A moment bootstrap for the spinless t–V model on the body-centred cubic lattice at n = 1/2

Spinless fermions move on an infinite three-dimensional lattice. The bond vectors, in the lattice basis, are (1,0,0), (0,1,0), (0,0,1), (1,1,1). Each site has eight bonds.

  H = Σ_bonds [−t T_ij + V q_i q_j],

with T_ij = c†_i c_j + h.c. and q_i = n_i − ½. Here t = 1 and V = 4. There are n = 1/2 fermions per site, and e is the ground-state energy per site. Which families of operators raise the lower bound on e most?

Bounds on e are rounded outwards (lower ones down, upper ones up), and a tiny safety margin can shift even round values. Gaps and percentages come from the rounded bounds.

For any operators O_a, the matrix ⟨O_a† O_b⟩ is positive semidefinite. The expectation values (moments) of a ground state averaged over the symmetries of H, particle–hole included, obey this. So the least energy of all symmetric moments that do, and that have the given density, is a lower bound, which a sum of squares certifies. Sites are named by position, so 100 is the site at (1,0,0). The equation of motion
  [c(111), H] = −[c(000) + c(011) + c(101) + c(110) + c(112) + c(121) + c(211) + c(222)] + 4 [q(000) + q(011) + q(101) + q(110) + q(112) + q(121) + q(211) + q(222)] c(111)
suggests which O to try.

Positive density matrices on single bonds, kept throughout, give e ≥ −8.0001. At that optimum the amplitudes g = ⟨c†_i c_j⟩ around a site have Σg² = 8 × 0.500² ≈ 2.000, above Pauli's limit ⟨n⟩(1 − ⟨n⟩) = 0.500 × 0.500 ≈ 0.250. Operators are taken from windows: those of radius 0 to 2, counted in bonds, around the sites 000 001 011 111 hold 4, 24 and 72 sites. Taking as O every c_i and c†_i in the largest window gives −5.1153. With windows of radius 0, 1 and 2 this bound is −6.0001, −5.1855 and −5.1153.

Upper bounds come from trial states. Uncorrelated sites, filled at random, have energy 0. A Hartree–Fock state in a doubled cell (densities that differ by up to 0.98 on equivalent sites) gives e ≤ −4.1387. Separate rods holding 2/3 of the bonds, in matrix-product states of bond dimension 50, give e ≤ −1.5300. A gap is the distance from a lower bound to −4.1387, relative to the energy 4.1387 gained over the uncorrelated sites.

Each round now tries every remaining family and keeps the best. One-site operators fill the window of radius 2, and the others that of radius 1, which has 48 bonds. Here a pair i, j is a bond; a triple i, j, k is any three connected sites; l is two bonds from i. Adjoints are included. The 7-site ρ is the density matrix of the sites 000 001 010 011 101 111 112. Each entry is the rise of the rounded lower bound, in percent of the distance 0.9766 from −5.1153 to the upper bound, and 0 stands for anything under 0.05.
family | new moments at first | round 1 | round 2
{n_i, c†_i c_j} | 77 | 57.2 | 1.5
c_i c_j | 29 | 0 | 0
q_i c_j | 71 | 97.3 | kept
q_i q_j | 29 | 0 | 0
c_i c_j c_k | 221 | 0 | 0
c†_i c_l | 178 | 0 | 0
c_i c_l | 97 | 0 | 0
7-site ρ | 288 | 84.1 | 0
Most of what 7-site ρ offered in round 1 is also supplied by q_i c_j. Most of what {n_i, c†_i c_j} offered in round 1 is also supplied by q_i c_j.

In the ladder each row adds to those above it. The last columns are some uncertified means at one optimum. Sums and limits use their unrounded values.
added | moments | largest matrix | seconds for this solve alone | lower bound | gap | T_ij | q_i q_j | Σg² | Pauli's limit
bonds only | 2 | 2 | <0.1 | −8.0001 | 93% | 1.000 | −0.250 | 2.000 | 0.250
c_i | 11 | 72 | <0.1 | −5.1153 | 24% | 0.279 | −0.250 | 0.155 | 0.250
q_i c_j | 82 | 168 | 0.5 | −4.1652 | 0.64% | 0.081 | −0.240 | 0.013 | 0.250
{n_i, c†_i c_j} | 153 | 169 | 0.9 | −4.1503 | 0.28% | 0.074 | −0.241 | 0.011 | 0.250

From the bound −4.1503 after round 2, leaving out q_i c_j costs 0.4059; c_i costs 0.4044; {n_i, c†_i c_j} costs 0.0149.

The gap 0.0116 of the best bound splits among the terms of H by the difference of their uncertified means:
term | coefficient per site | mean in the bound | in the best trial state | part of the gap
T_ij | −4 | 0.07357 | 0.06773 | 0.0234
q_i q_j | 16 | −0.24100 | −0.24174 | −0.0118

Result: −4.1503 ≤ e ≤ −4.1387, a gap of 0.28%.